A particle in a polyomino of 14 squares

· · A B C
· D E F ·
G H I J ·
K L M N ·

A to N are unit squares. Bound the lowest eigenvalue λ of the continuum −∇² in the lettered region, with ψ = 0 on its walls. Where is the coarse lower bound's slack?

Bounds are rounded outwards (lower ones down, upper ones up). Gaps come from the printed bounds.

Enlarging the region lowers λ, so the enclosing 5×4 box gives λ ≥ π²(1/25 + 1/16) ≥ 1.011. Rounding it into a disc of the same area 14 also lowers it (Faber–Krahn), so λ ≥ 2.4048²π/14 ≥ 1.297. Along a wall-to-wall chord of length ℓ, the kinetic energy is at least π²/ℓ² per unit probability. Summed over the axis-parallel chords through a point, 1/ℓ² is 1/16 + 1/16 = 1/8 in I, J, M and N; 1/16 + 1/9 = 25/144 in A, B, E, F, H and L; 1/9 + 1/9 = 2/9 in D; 1/16 + 1/4 = 5/16 in G and K; 1/9 + 1 = 10/9 in C. So λ ≥ π²/8 ≥ 1.233.

The inscribed 3×3 rectangle DEFHIJLMN gives λ ≤ 2π²/9 ≤ 2.194. A better trial state mixes the normalized ground states of three rectangles, each extended by zero: u₁ on DEFHIJLMN (3×3, level 2.194), u₂ on ABEFIJMN (2×4, level 3.085) and u₃ on GHIJKLMN (4×2, level 3.085). Where they overlap, (∫uᵢuⱼ, ∫∇uᵢ·∇uⱼ) is (0.722, 1.24) for u₁u₂ and u₁u₃; (0.360, 0.445) for u₂u₃. These are rounded to the safe side, and ψ = 10u₁ + 3u₂ + 3u₃ has ∫ψ² ≥ 211.12 and ∫|∇ψ|² ≤ 431.74, so λ ≤ 2.045.

Hersch's method gives each shared edge its own number p, and adds p∫ψ² over that edge to the energy on one side and −p∫ψ² on the other, which changes nothing in total. Each square then separates into intervals with these Robin coefficients at their ends (∞ at walls), and λ is at least the lowest square's level. The table gives each interval's two coefficients and its ground state, with rounded constants and coordinates measured within the square, and adds up the exact levels, each rounded down.

square | x ends: ground state | y ends: ground state | level ≥
A | (∞, 0.44): sin(1.81x) | (−1.48, ∞): sinh(1.26(1−y)) | 3.273 − 1.586 = 1.687
B | (−0.44, 2.88): sin(0.796(1−x) + 0.27) | (−0.62, ∞): sin(1.03(1−y)) | 0.633 + 1.057 = 1.690
C | (−2.88, ∞): sinh(2.86(1−x)) | (∞, ∞): sin(πy) | −8.187 + 9.869 = 1.682
D | (∞, −0.71): sin(0.906x) | (−0.69, ∞): sin(0.935(1−y)) | 0.821 + 0.874 = 1.695
E | (0.71, 0.5): cos(1.04x − 0.60) | (−0.26, 1.48): sin(0.766(1−y) + 0.48) | 1.089 + 0.586 = 1.675
F | (−0.5, ∞): sin(1.17(1−x)) | (−0.15, 0.62): cos(0.570y + 0.26) | 1.358 + 0.324 = 1.682
G | (∞, −1.51): sinh(1.30x) | (0.51, ∞): sin(1.84(1−y)) | −1.696 + 3.389 = 1.693
H | (1.51, −0.28): sin(0.752x + 0.46) | (0.55, 0.69): cos(1.06y − 0.48) | 0.565 + 1.118 = 1.683
I | (0.28, 0.66): cos(0.919x − 0.30) | (0.67, 0.26): cos(0.912y − 0.63) | 0.844 + 0.831 = 1.675
J | (−0.66, ∞): sin(0.976(1−x)) | (0.7, 0.15): cos(0.858y − 0.68) | 0.953 + 0.735 = 1.688
K | (∞, −0.88): sin(0.593x) | (∞, −0.51): sin(1.15y) | 0.351 + 1.333 = 1.684
L | (0.88, −0.17): cos(0.671x − 0.92) | (∞, −0.55): sin(1.11y) | 0.450 + 1.234 = 1.684
M | (0.17, 0.7): cos(0.870x − 0.19) | (∞, −0.67): sin(0.963y) | 0.757 + 0.927 = 1.684
N | (−0.7, ∞): sin(0.921(1−x)) | (∞, −0.7): sin(0.921y) | 0.847 + 0.847 = 1.694

Hence λ ≥ 1.675, set by E and I. Subdividing tightens this. Each row below uses the optimal p on its grid for the lower bound, and Rayleigh–Ritz with piecewise biquadratic functions for the upper one. Graded parts grow as 1:3:5:… from both ends.

parts per side | numbers p | functions | lower | upper | gap/upper | time
1 | 19 | 39 | 1.682 | 1.785 | 5.8% | 8 ms
2 equal | 94 | 189 | 1.724 | 1.774 | 2.8% | 20 ms
4 equal | 412 | 825 | 1.747 | 1.771 | 1.4% | 40 ms
8 equal | 1720 | 3441 | 1.7590 | 1.7687 | 0.55% | 0.2 s
8 graded | 1720 | 3441 | 1.7625 | 1.7679 | 0.31% | 0.2 s
16 graded | 7024 | 14049 | 1.7662 | 1.7677 | 0.085% | 0.8 s

The certificate's 1.675 closes 80% of the gap between Faber–Krahn's 1.297 and the upper bound 1.7677.

With undivided squares, the best p makes all 14 levels equal, and their Lagrange multipliers act as probabilities. On the best trial state the 14 inequalities have a total slack of 1.7677 − 1.682 ≈ 0.086. The shares, uncertified, are:

square | multiplier | trial probability | slack
I | 26.7% | 28.7% | 2.9%
E | 17.2% | 15.9% | 34.9%
H | 16.7% | 15.6% | 33.7%
J | 7.4% | 8.4% | 0.2%
M | 7.3% | 8.3% | 0.2%
F | 6.3% | 6.1% | 2.7%
L | 5.7% | 5.8% | 1.0%
D | 4.8% | 4.3% | 10.3%
N | 1.9% | 2.2% | <0.1%
A | 1.8% | 1.4% | 4.7%
G | 1.6% | 1.3% | 4.5%
B | 1.5% | 1.1% | 4.0%
K | 1.1% | 0.9% | 0.4%
C | <0.1% | <0.1% | 0.5%